From density inequalities to an energy bound: the polonium atom

The polonium atom has 84 electrons and a fixed nucleus, with H = Σᵢ(−½∇ᵢ² − 84/rᵢ) + W (continuum, nonrelativistic, atomic units), where W sums 1/rᵢⱼ over 3486 pairs. A state with density ρ has kinetic energy T ≥ K∫ρ^(5/3) with K = 2.235 (Lieb–Thirring, with Frank, Hundertmark, Jex and Nam's constant), and ⟨W⟩ ≥ D(ρ) − C∫ρ^(4/3) with C = 1.68 (Lieb–Oxford), where D is the Hartree energy. Use them to bound Po's lowest energy E.

Bounds are rounded outwards (lower ones down, upper ones up). Gaps and percentages come from the printed numbers.

The Hartree–Fock determinant [Xe] 4f¹⁴ 5d¹⁰ 6s² 6p⁴ ³P gives E ≤ −20676. It has T = 20677 against K∫ρ^(5/3) = 15367, and a repulsion 373 below its Hartree energy against the allowance C∫ρ^(4/3) = 817 (ρ spherically averaged). So Lieb–Thirring gives away 5310, or 26% of T, and Lieb–Oxford 444.

Without W, Lieb–Thirring gives E ≥ −1.471 × 84² × 84^(1/3) ≥ −45457, where the exact shells give −84²(2/2 + 8/8 + 18/18 + 32/32 + 24/50) ≥ −31611. To keep W, use D(ρ) ≥ ∫Vρ − D(σ), which drops D(ρ − σ) ≥ 0. Here σ is a sum of Gaussians of charges q and radii a, with the potential V = Σq erf(r/a)/r. Then E ≥ 84μ − D(σ) + ∫min[Kρ^(5/3) − Cρ^(4/3) − (84/r − V + μ)ρ], minimized over ρ at each point. With (q, a) = (2.5, 0.012), (13.1, 0.058), (33, 0.19), (33.3, 0.62) and μ = −1.2, E ≥ −31595. That beats the bare shells by 16.

Instead, apply Lieb–Thirring only to a share ε of T, just to tame the concave term, and keep the rest exact. As f(ρ) = εKρ^(5/3) − Cρ^(4/3) ≥ −C²ρ/(4εK), that costs about εT + 84C²/(4εK) = 20677ε + 26.5/ε, which suggests ε ≈ 0.036. The full bound is best at ε = 0.035, which leaves 84 electrons in h = −0.4825∇² − 84/r + V − C²/(0.14K), a shift of about 9.02. Then (q, a) = (1.2, 0.01), (5.1, 0.04), (16, 0.11), (35.7, 0.33), (23.4, 1) gives D(σ) ≤ 8253.45 (the unrounded sum of self-energies near 57.4, 259, 928, 1541, 218 and cross terms near 167, 196, 146, 31.7, 787, 618, 135, 1853, 420, 895) and, per electron, the lower bounds 1s² −3143.40, 2s² −535.57, 2p⁶ −515.61, 3s² −134.89, 3p⁶ −125.48, 3d¹⁰ −107.88, 4s² −36.82, 4p⁶ −32.74, 4d¹⁰ −25.24, 4f¹⁴ −15.21, 5s² −13.74, 5p⁶ −12.36, 5d¹⁰ −10.16, 6s² −9.78, 6p⁴ −9.59, so E ≥ −13549.64 − 8253.45 ≥ −21804.

A better line under f is a tangent to its convex envelope g, taken at the local value of σ: f(ρ) ≥ g(σ) + g′(σ)(ρ − σ). For ε = 0.052, g = f above ρ = (C/(2εK))³ = 378, where the determinant has about 22 electrons. Now h = −0.474∇² − 84/r + V + g′(σ), with (q, a) = (0.16, 0.0053), (1.2, 0.012), (5.7, 0.043), (16.5, 0.12), (34.4, 0.33), (23.6, 1). The tables give its terms at a few radii (adding V's parts as rounded), and then its filled levels beside the unscreened ones.

r | σ | V | g′(σ)
0.01 | 81800 | 16 + 91 + 147 + 155 + 118 + 27 = 554 | 268
0.03 | 9940 | 5 + 40 + 128 + 152 + 117 + 27 = 469 | 41.4
0.1 | 1070 | 2 + 12 + 57 + 126 + 114 + 27 = 338 | −2.65
0.3 | 82.4 | 0.5 + 4.0 + 19.0 + 55.0 + 91.9 + 25.9 = 196.3 | −6.07
1 | 1.58 | 0.2 + 1.2 + 5.7 + 16.5 + 34.4 + 19.9 = 77.9 | −6.07
3 | under 0.001 | 0.05 + 0.40 + 1.90 + 5.50 + 11.47 + 7.87 = 27.19 | −6.07

subshell | electrons | −84²/(1.896n²) | determinant's orbital energy | level ≥
1s | 2 | −3722 | −3076 | −3007.19
2s | 2 | −930 | −527 | −518.75
2p | 6 | −930 | −508 | −501.55
3s | 2 | −414 | −130 | −129.76
3p | 6 | −414 | −120 | −121.42
3d | 10 | −414 | −103 | −105.72
4s | 2 | −233 | −31.0 | −33.59
4p | 6 | −233 | −26.8 | −29.79
4d | 10 | −233 | −19.0 | −22.66
4f | 14 | −233 | −8.28 | −12.72
5s | 2 | −149 | −5.96 | −10.73
5p | 6 | −149 | −4.40 | −9.41
5d | 10 | −149 | −1.76 | −7.23
6s | 2 | −103 | −0.659 | −6.78
6p | 4 | −103 | −0.341 | −6.59

With D(σ) ≤ 8307.58 (the unrounded sum of self-energies near 1.93, 47.9, 301, 905, 1431, 222 and cross terms near 16.5, 23.8, 24.8, 18.8, 4.26, 173, 185, 141, 32.0, 833, 665, 152, 1824, 436, 870) and ∫[σg′(σ) − g(σ)] ≤ 320.47, E ≥ −12947.16 − 8307.58 − 320.47 ≥ −21576. Other shares, with σ refitted, give:

ε | constant shift: E ≥ | tangent: E ≥ | gain
0.01 | −23166 | −23162 | 4
0.03 | −21821 | −21705 | 116
0.1 | −22830 | −21736 | 1094
0.2 | −25518 | −22300 | 3218

Evaluating each step in the determinant splits the gap (uncertified):

step | constant, ε = 0.035 | tangent, ε = 0.052
Lieb–Oxford | 444 | 444
Lieb–Thirring on εT | 186 | 276
replacing f by a line | 478 | 166
D(ρ − σ) | 3 | 3
the rest (orbital relaxation, mesh and rounding) | 17 | 11

The pointwise, constant and tangent bounds miss the determinant by 53%, 5.5% and 4.4% of its energy. In the last, Lieb–Oxford causes 49% of the gap. The bound −21576 closes 92% of the bare shells' gap. Onsager's smearing, which needs no share of T, gives the best bound, E ≥ −21038. The pointwise, constant and tangent bounds took 0.4, 0.8 and 5 seconds, but the constant one started from the σ of Onsager's bound, which took 4.